³²P in the s1/2–d3/2 shell model with a quadrupole force, spin 2

³²P is modelled as one proton and three neutrons outside an inert ²⁸Si core, in the finite basis of the orbits 1s1/2 and 0d3/2 at ε = 0 and 1.3 MeV. They interact only through the force −0.12 MeV·(r₁r₂/b²)² P₂(cos θ₁₂) between distinct nucleons, for oscillator orbitals of length b. Bound E, the lowest of the 9 levels with spin I = 2.

Bounds are rounded outwards (lower ones down, upper ones up). Gaps come from the printed numbers.

Diagonal elements of the interaction V, in MeV:
s1/2–s1/2, J = 0, 1: 0, 0
s1/2–d3/2, J = 1, 2: −0.240, −0.048 (T = 0) and 0.240, 0.048 (T = 1)
d3/2–d3/2, J = 0…3: −0.294, −0.059, 0.176, −0.059
Between J = 0 pairs in s1/2, d3/2, V ≈ [0, −0.339; −0.339, −0.294].

Average over all determinants of protons (s1/2)¹, neutrons (s1/2)² (d3/2)¹. Pair counts times means of the unrounded V, isospin 0 then 1, are 0.5·(−0.120) + 2.5·0.120 for s1/2–d3/2, with a mean of 0 for the other 3 pairs. With Σε = 1.3, this centroid, taken without regard to spin, is 1.54.

H is the sum over 6 pairs of V + (ε₁ + ε₂)/3, whose lowest eigenvalues, with their (J, T), are at least −0.158 (0, 1), −0.057 (1, 0), 0.081 (1, 0) and 0.385 (2, 0). So E ≥ 6·(−0.158) ≥ −0.95. By Yang's bound one pair state holds at most 4·10/(2·12) = 5/3 pairs, so filling the multiplets gives E ≥ 5·(−0.158) + 1·(−0.057) ≥ −0.85.

Minimizing ⟨H⟩ over two-body density matrices that obey necessary conditions gives a lower bound. Coupled to good angular momentum, the matrix has 15 entries, with ⟨I²⟩ = 6 (which fixes the spin only on average) and ⟨T²⟩ ≥ 2. D, Q and G require ⟨O†O⟩ ≥ 0 for O = aa, a†a† and a†a, and T1 and T2 require ⟨O†O + OO†⟩ ≥ 0 for a†a†a† and a†a†a, in blocks labelled by the rank and isospin of O. Where a row's optimum clearly violates a block not yet imposed, one is named. The last row gives up isospin averaging, to fix exactly Z = 1 valence proton.
conditions | blocks, largest size | E ≥ | gap | violated eigenvalue | time
D | 6, 3 | 0.6808 | 154% | G(1, 0): −0.21 | 10 ms
DQ | 12, 3 | 0.6810 | 154% | G(1, 0): −0.20 | 20 ms
DG | 14, 4 | 1.1946 | 55% | Q(1, 0): −0.038 | 30 ms
DQG | 20, 4 | 1.2279 | 48% | T2(1/2, 1/2): −0.089 | 30 ms
+T1 | 27, 5 | 1.3143 | 31% | T2(1/2, 1/2): −0.11 | 40 ms
+T2 | 36, 17 | 1.3598 | 23% | – | 90 ms
+sharp Z | 40, 33 | 1.4755 | 0.29% | – | 0.3 s
From above, diagonalization (15 states, 6 ms) gives 1.4770. So 1.4755 ≤ E ≤ 1.4770 MeV, with the lower bound from the +sharp Z row, whose own certificate isn't printed. Gaps to that upper bound are shares of 0.517 MeV, the depth of V's lowest eigenvalue.

In the trial state, the DQG certificate's squares make up its gap of 0.2491 MeV (G 72%, D 23%, Q 5%). Of its 8 G blocks, these matter most. Listed, from unrounded values, are the lowest eigenvalue at the DQ optimum, the MeV lost if the block is dropped, its squares' value in the trial state, and the main transitions in its leading square.
block | eigenvalue | loss | value | transitions
(1, 0) | −0.20 | 0.55 | 0.14 | 86% d3/2→s1/2, 8% d3/2→d3/2
(2, 0) | −0.003 | 0.021 | 0.04 | 92% d3/2→s1/2, 8% s1/2→d3/2

The orbits' occupations (uncertified), and the number of pairs in the fullest J = 0 isotriplet:
optimum | s1/2 | d3/2 | pairs
DQ | 3.11 | 0.89 | 1.90
DQG | 2.87 | 1.13 | 1.86
+T1 | 2.87 | 1.13 | 1.97
+T2 | 2.88 | 1.12 | 1.57
diagonalization | 2.96 | 1.04 | 1.47

The lowest level of each of these spins, with the same H, has these two lower bounds and upper bound:
I | DQG | +T2, proton number fixed exactly | E ≤
0 | 0.73 | 2.17 | 2.21
1 | 0.87 | 1.39 | 1.41
2 | 1.22 | 1.47 | 1.48
3 | 1.96 | 2.63 | 2.69
4 | 3.16 | 4.22 | 4.23
Above the I = 1 level, I = 2 lies at 0.06 to 0.09, I = 0 lies at 0.76 to 0.82 and I = 3 lies at 1.22 to 1.30 MeV, and I = 4 lies above it too.